Choosing moments to bound the energy of the cyclononatetraenyl radical in the Hubbard model

The molecule is C₉H₉, with the SMILES [CH]1C=CC=CC=CC=C1. Its nine carbons, numbered in that order, have one π orbital each, and the nine bonds are 1–2–…–9 and 1–9. The Hamiltonian is H = −t Σ hᵢⱼ + U Σ nᵢ↑nᵢ↓, where hᵢⱼ = Σσ (c†ᵢσ cⱼσ + h.c.) hops along a bond. Here t = 1 and U = 6, so energies are in units of t.

E₀ is the lowest energy of this finite lattice model with nine π electrons. Which of 10 families of constraints raise a lower bound on it most cheaply?

Bounds are rounded outwards (lower ones down, upper ones up), and in the table of candidates, shares between 1.5% and 2% are rounded down. Unless stated otherwise, gaps and percentages come from the printed numbers.

The Hückel levels are −2, −1.532 (twice), −0.347 (twice), 1 (twice) and 1.879 (twice), so nine free electrons leave an open shell, with three in the two orbitals at −0.347, at a total of −11.17. With the interaction, the best determinant found gives E₀ ≤ −2.620, and a Lanczos vector of spin 1/2 over 15,876 determinants gives E₀ ≤ −3.668. Their difference, 1.048, serves as the correlation energy.

A ground state chosen with total Sᶻ = ½ makes the matrix ⟨A†B⟩ positive semidefinite for A, B in any list of operators, and has ⟨A†(Σnᵢ − 9)⟩ = ⟨A†(Sᶻ − ½)⟩ = 0, so the least ⟨H⟩ under these conditions is a lower bound. The first list has 1, cᵢσ, nᵢ, nᵢ↑nᵢ↓, cᵢ↑cᵢ↓, the spins Sᵢ and their adjoints. Averaging over the 18 permutations of the atoms that preserve H leaves 43 unknown moments, and the bound is −11.171, which up to rounding is no better than dropping the interaction. No state has the optimal moments found. They make atom 1 empty, single and double with probabilities p₀ = 0.000, p₁ = 1.000 and p₂ = 0.000, for which Cauchy–Schwarz limits √(⟨h₁₂⟩² + ⟨h₁₉⟩²) to √(8p₁)(√p₀ + √p₂) = 0.00, yet they have √(1.241² + 1.241²) = 1.76.

At atom 1 the equations of motion are
  [c₁↑, H] = −c₂↑ − c₉↑ + 6n₁↓c₁↑,
  [n₁↓c₁↑, H] = 6n₁↓c₁↑ − (n₁↓c₂↑ − S⁻₁c₂↓ + c†₂↓c₁↑c₁↓) − (n₁↓c₉↑ − S⁻₁c₉↓ + c†₉↓c₁↑c₁↓).
They suggest some of these 10 candidates, each taken together with adjoints, spin-rotated images and i ↔ j:
- Hubbard operators: nᵢ↓cᵢ↑ on the 9 atoms
- hops: Σσ c†ᵢσ cⱼσ on the 9 bonds
- triplet pairs: cᵢ↑cⱼ↑ on the 9 bonds
- spin-dressed electrons: Sᶻᵢcⱼ↑ + S⁻ᵢcⱼ↓ on the 9 bonds
- pair-dressed holes: c†ⱼ↓cᵢ↑cᵢ↓ on the 9 bonds
- spin-3/2 operators: S⁺ᵢcⱼ↓ on the 9 bonds
- assisted hops: Σσ (nᵢ,−σ − ½)c†ᵢσ cⱼσ on the 9 bonds
- distant charge dressings: nᵢcₖ↑ on the 9 pairs i, k two bonds apart
- two-site density matrices: ρ ⪰ 0 on the 9 bonds
- four-site density matrices: ρ ⪰ 0 on the 9 connected sets of four

Each round tries every candidate left. The table gives the share of the remaining gap that it closes, and in brackets the moments that it adds. Of those that close at least 2% and a third of the round's largest share, the best per added moment is kept. A row ends when its family is kept. We stop after six rounds. Figures for sets whose bounds aren't printed use unrounded values.

candidate | round 1 | round 2 | round 3 | round 4 | round 5 | round 6
Hubbard operators | 88% (16) | 75% (12)
hops | 63% (22) | 53% (20) | 0% (20) | 0% (19) | 0% (19) | 1% (10)
triplet pairs | 0.1% (16) | 0% (15) | 0% (15) | 0% (15) | 0% (14) | 0% (7)
spin-dressed electrons | 0% (43) | 31% (39) | 47% (53)
pair-dressed holes | 57% (39) | 19% (37) | 6% (51) | 1.8% (77) | 1% (100) | 8% (56)
spin-3/2 operators | 0% (66) | 11% (62) | 3% (76) | 22% (91)
assisted hops | 60% (51) | 49% (47) | 0% (46) | <0.1% (46) | 0% (44) | 0.4% (21)
distant charge dressings | 4% (42) | 1.6% (42) | 2% (52) | 1.7% (83) | 1.8% (106) | 1% (74)
two-site density matrices | 50% (4)
four-site density matrices | 94% (1232) | 89% (1228) | 67% (1220) | 49% (1191) | 36% (1152)

round | added | moments | largest block | seconds for the kept set | E₀ ≥ | gap/correlation energy
1 | two-site density matrices | 47 | 14 | 0.1 | −7.435 | 359%
2 | Hubbard operators | 59 | 14 | 0.1 | −4.605 | 89%
3 | spin-dressed electrons | 112 | 19 | 0.2 | −4.165 | 47%
4 | spin-3/2 operators | 203 | 28 | 0.7 | −4.054 | 37%
5 | four-site density matrices | 1355 | 36 | 47 | −3.916 | 24%
6 | pair-dressed holes | 1411 | 37 | 46 | −3.897 | 22%

The spin-dressed electrons work together with the two-site density matrices: they raise the bound by under 0.001 in round 1, but by 1.155 in round 2. Once the Hubbard operators are in, the gain from four-site density matrices falls from 3.347 to 0.622. Leaving one family out of the final set multiplies its gap by 1.00 (two-site density matrices), 1.40 (Hubbard operators), 1.27 (spin-dressed electrons), 1.01 (spin-3/2 operators), 1.67 (four-site density matrices) and 1.08 (pair-dressed holes).

Here are some uncertified moments of the optima found, beside the symmetry-averaged trial state's. Some spin correlations are left out.

moment | round 1 | round 2 | round 6 | trial state
⟨n₁↑n₁↓⟩ | 0.065 | 0.060 | 0.060 | 0.057
⟨h₁₂⟩ | 1.215 | 0.871 | 0.795 | 0.747
⟨S₁·S₂⟩ | – | – | −0.379 | −0.355

The mean occupations per one-electron orbital, each rounded on its own, are:

level | round 1 | round 2 | round 6 | trial state
−2.000 | 1.989 | 1.804 | 1.687 | 1.681
−1.532 | 1.986 | 1.692 | 1.651 | 1.600
−0.347 | 1.463 | 1.206 | 1.225 | 1.177
1.000 | 0.039 | 0.474 | 0.460 | 0.545
1.879 | 0.017 | 0.225 | 0.321 | 0.337

With the multipliers checked in interval arithmetic, the families kept give −3.897 ≤ E₀ ≤ −3.668. For other values of U, here is the bracket with the first list and Hubbard operators, and the share of it that one more family closes.

U | 1 | 2 | 4 | 8 | 16
E₀ ≤ | −9.108 | −7.391 | −5.016 | −2.859 | −1.489
E₀ ≥ | −9.365 | −7.962 | −5.932 | −3.708 | −2.001
hops | 0% | 0% | 0% | 0% | 0%
triplet pairs | 0% | 0% | 0% | 0% | 0%
spin-dressed electrons | 43% | 44% | 45% | 48% | 49%
pair-dressed holes | 8% | 5% | 5% | 4% | 2%
spin-3/2 operators | 1% | 1% | 1% | 1% | 1%
assisted hops | 0% | 0% | 0% | 0% | 0%
distant charge dressings | 13% | 9% | 4% | 1% | 0.1%
two-site density matrices | 0% | 0% | 0% | 0% | 0%
four-site density matrices | 50% | 51% | 57% | 73% | 82%